Temple and Schur bounds for Cr₂Ni₂ as an open chain of 4

Sites 1, 4 are Cr³⁺ (s = 3/2); sites 2, 3 are Ni²⁺ (s = 1). H = Σ J Sᵢ·Sⱼ over 3 bonds (model values, cm⁻¹):
J = 12 on 2–3
J = 10 on 1–2
J = 8 on 3–4
Bound E(S), the lowest energy of total spin S, and find the ground state's spin.

Bounds are rounded outwards (lower ones down, upper ones up), and the squared elements w and the terms of Schur's sum are rounded up. Errors and differences come from the printed numbers.

With S(…) summing spins, H is H₀ = 10 S₁·S₂ + 8 S₃·S₄ plus V = 12 S₂·S₃. If S(1,2) and S(3,4) have spins a and b, H₀ has Kambe's levels ε = 5 a(a+1) + 4 b(b+1) − 51.75. Also 12 S₂·S₃ ≥ −12×1×(1 + 1) = −24.

By Weyl, a sector's nth level is at least its nth ε − 24; ρ is this bound for n = 2. Its first Kambe state has ⟨H⟩ = η ≥ E, where each bond of V adds J × projection factors × the dot product of the groups it joins. V's squared elements w to other states follow from 6j symbols, and only nonzero ones are listed. Temple gives E ≥ η − Σw/(ρ − η) if η < ρ. The Schur complement gives E ≥ L if L < ρ and Σ w/(ε − 24 − L) ≤ η − L.

S = 0, 3 multiplets: (a, b) = (1/2, 1/2) at ε = −45, (3/2, 3/2) at −18, (5/2, 5/2) at 27.
  η = −45 + 12×(−2/3)×(−2/3)×(−3/4) = −49, and ρ = −42.
  To (3/2, 3/2) at −18: w = 12²×25/18 = 200
  Temple: E ≥ −49 − 200/7 ≥ −77.58, worse than Weyl's −69.
  Schur: L = −60.07 works, as 200/18.07 ≤ 11.069 ≤ 11.07.

S = 1, 7 multiplets: (a, b) = (1/2, 1/2) at ε = −45, (1/2, 3/2) at −33, (3/2, 1/2) at −30, (3/2, 3/2) at −18, …
  η = −45 + 12×(−2/3)×(−2/3)×(1/4) = −131/3, between −43.667 and −43.666, and ρ = −57.
  To (1/2, 3/2) at −33: w = 12²×20/81 < 35.56
  To (3/2, 1/2) at −30: w = 12²×20/81 < 35.56
  To (3/2, 3/2) at −18: w = 12²×125/162 < 111.2
  Temple fails, as η ≥ ρ.
  Schur: L = −61.65 works, as 35.56/4.65 + 35.56/7.65 + 111.2/19.65 ≤ 7.648 + 4.649 + 5.66 = 17.957 ≤ 17.983.

S = 2, 8 multiplets: (a, b) = (1/2, 3/2) at ε = −33, (3/2, 1/2) at −30, (3/2, 3/2) at −18, (1/2, 5/2) at −13, …
  η = −33 + 12×(−2/3)×(4/15)×(3/4) = −34.6, and ρ = −54.
  To (3/2, 1/2) at −30: w = 12²×25/36 = 100
  To (3/2, 3/2) at −18: w = 12²×8/45 = 25.6
  To (1/2, 5/2) at −13: w = 12²×4/25 = 23.04
  To (3/2, 5/2) at 2: w = 12²×7/20 = 50.4
  Temple fails, as η ≥ ρ.
  Schur: L = −58.91 works, as 100/4.91 + 25.6/16.91 + 23.04/21.91 + 50.4/36.91 ≤ 20.367 + 1.514 + 1.052 + 1.366 = 24.299 ≤ 24.31. Weyl's −57 is better.

Diagonalization certifies −55.113 ≤ E(0) ≤ −55.112. Errors from that upper end, relative to η − E ≈ −49 + 55.112 = 6.112, with Schur and Ritz keeping the lowest Kambe states exactly:
  Weyl: ≥ −69 (227%)
  Temple: ≥ −77.58 (368%)
  1 state: ≥ −60.07 (81%), ≤ −49 (100%)
  2 states: ≥ −55.136 (0.39%), ≤ −54.92 (3.1%)
Second-order perturbation theory, −49 − 200/27 ≈ −56.41, is too low by 21% of η − E.

For other spins Weyl gives E(3) ≥ −42 from (3/2, 3/2), E(4) ≥ −22 from (3/2, 5/2), E(5) ≥ 3 from (5/2, 5/2). That leaves S = 0, 1 and 2 open. With every sector diagonalized, E(0) ≤ −55.112 and any other spin has E ≥ −52.899, so 0 is lowest, by at least 2.213 cm⁻¹.